Five electrons on a sphere around a monopole

Five electrons move on a continuous sphere of radius R = 0.5 bohr, pierced evenly by three flux quanta (all Landau levels, no Zeeman term). In units of R and ħ²/mR², and with kinetic momenta π, H = Σ½πᵢ² + ΣV over ten pairs, with V = 0.5/r along the chord r. E is the lowest level with S = 3/2, L = 3/2.

Bounds are rounded outwards (lower ones down, upper ones up). Gaps come from the printed numbers.

Shells l = 3/2, 5/2, 7/2, 9/2, … have energies 0.75, 3.25, 6.75, 11.25, … This symmetry first occurs in the configuration (3/2)⁵, and has 1, 3, 11, 2, 15, 19, 9, … multiplets at kinetic energies 3.75, 6.25, 8.75, 9.75, 11.25, 12.25, 13.75, … So r ≤ 2 gives E ≥ 3.75 + 10 × 0.25 = 6.25.

In Legendre polynomials 1/r = ΣPₖ and r = 4/3 − (4/5)P₁ − (4/21)P₂ − (4/45)P₃ − … By exchange symmetry and angular momentum J, that state and the first of some other symmetries have these numbers of pairs.
pair | J | ⟨1/r⟩ = ⟨P₀⟩ + ⟨P₁⟩ + … | ⟨r⟩ | S = 3/2, L = 3/2 | S = 1/2, L = 3/2 | S = 1/2, L = 1/2 | S = 1/2, L = 5/2
(3/2)², antisymmetric | 0 | 1 − 3/5 + 1/5 − 1/35 = 4/7 | 16/9 | 5/4 | 2 | 3/4 | 3/4
(3/2)², antisymmetric | 2 | 1 − 3/25 − 3/25 − 1/175 = 132/175 | 2288/1575 | 25/4 | 4 | 21/4 | 21/4
(3/2)², symmetric | 1 | 1 − 11/25 + 1/25 + 3/175 = 108/175 | 176/105 | 3/4 | 6/5 | 9/4 | 29/20
(3/2)², symmetric | 3 | 1 + 9/25 + 1/25 + 1/1225 = 1716/1225 | 2288/2205 | 7/4 | 14/5 | 7/4 | 51/20
For S = 3/2, L = 3/2, first order is 3.75 + 0.5 × (0.7143 + 4.7143 + 0.4629 + 2.4514), so E ≤ 7.922. Bazley's V ≥ Π(ΠV⁻¹Π)⁻¹Π, with Π projecting on this configuration, puts 1/⟨r⟩ for ⟨1/r⟩, giving 3.75 + 0.5 × (0.7031 + 4.3023 + 0.4474 + 1.6865) ≈ 7.320, but the untouched levels start at 6.25, so only that much is proved.

Projecting V + c on all products under a kinetic cut leaves the others above cut − 10c. For example 1/(V + 1) ≈ 0.701 − 0.159P₁ − 0.102P₂ − 0.0707P₃ − … Against Rayleigh–Ritz there, relative to the Coulomb shift 4.09:
cut | multiplets | c | lower | upper | gap | time
8.75 | 4 | 0 | 7.504 | 7.883 | 9.3% | 40 ms
11.25 | 17 | 0.3 | 7.666 | 7.855 | 4.6% | 0.17 s
14.75 | 61 | 0.6 | 7.715 | 7.844 | 3.2% | 0.46 s
18.25 | 172 | 1 | 7.744 | 7.838 | 2.3% | 1.5 s
At the last cut c = 0 would give 7.703. Altogether 7.744 ≤ E ≤ 7.838. In the trial state's main configurations, the projected (and trial) state has weight 0.987 (0.980) in (3/2)⁵, 0.009 (0.013) in (3/2)⁴(5/2), 0.003 (0.005) in (3/2)³(5/2)² and 0.001 (0.001) in (3/2)³(5/2)(7/2), and its pairs average P₁ ≈ −0.136 (−0.138), P₂ ≈ −0.049 (−0.053) and P₃ ≈ −0.006 (−0.008).

The same method encloses those other symmetries' lowest levels.
symmetry | first in | first order | lowest level | against E
S = 1/2, L = 3/2 | (3/2)⁵ | 3.75 + 0.5 × (1.1429 + 3.0171 + 0.7406 + 3.9223) ≈ 8.161 | [7.86, 8.06] | 0.022 to 0.316 above
S = 1/2, L = 1/2 | (3/2)⁵ | 3.75 + 0.5 × (0.4286 + 3.9600 + 1.3886 + 2.4514) ≈ 7.864 | [7.66, 7.79] | order undecided
S = 1/2, L = 5/2 | (3/2)⁵ | 3.75 + 0.5 × (0.4286 + 3.9600 + 0.8949 + 3.5721) ≈ 8.178 | [7.88, 8.07] | 0.042 to 0.326 above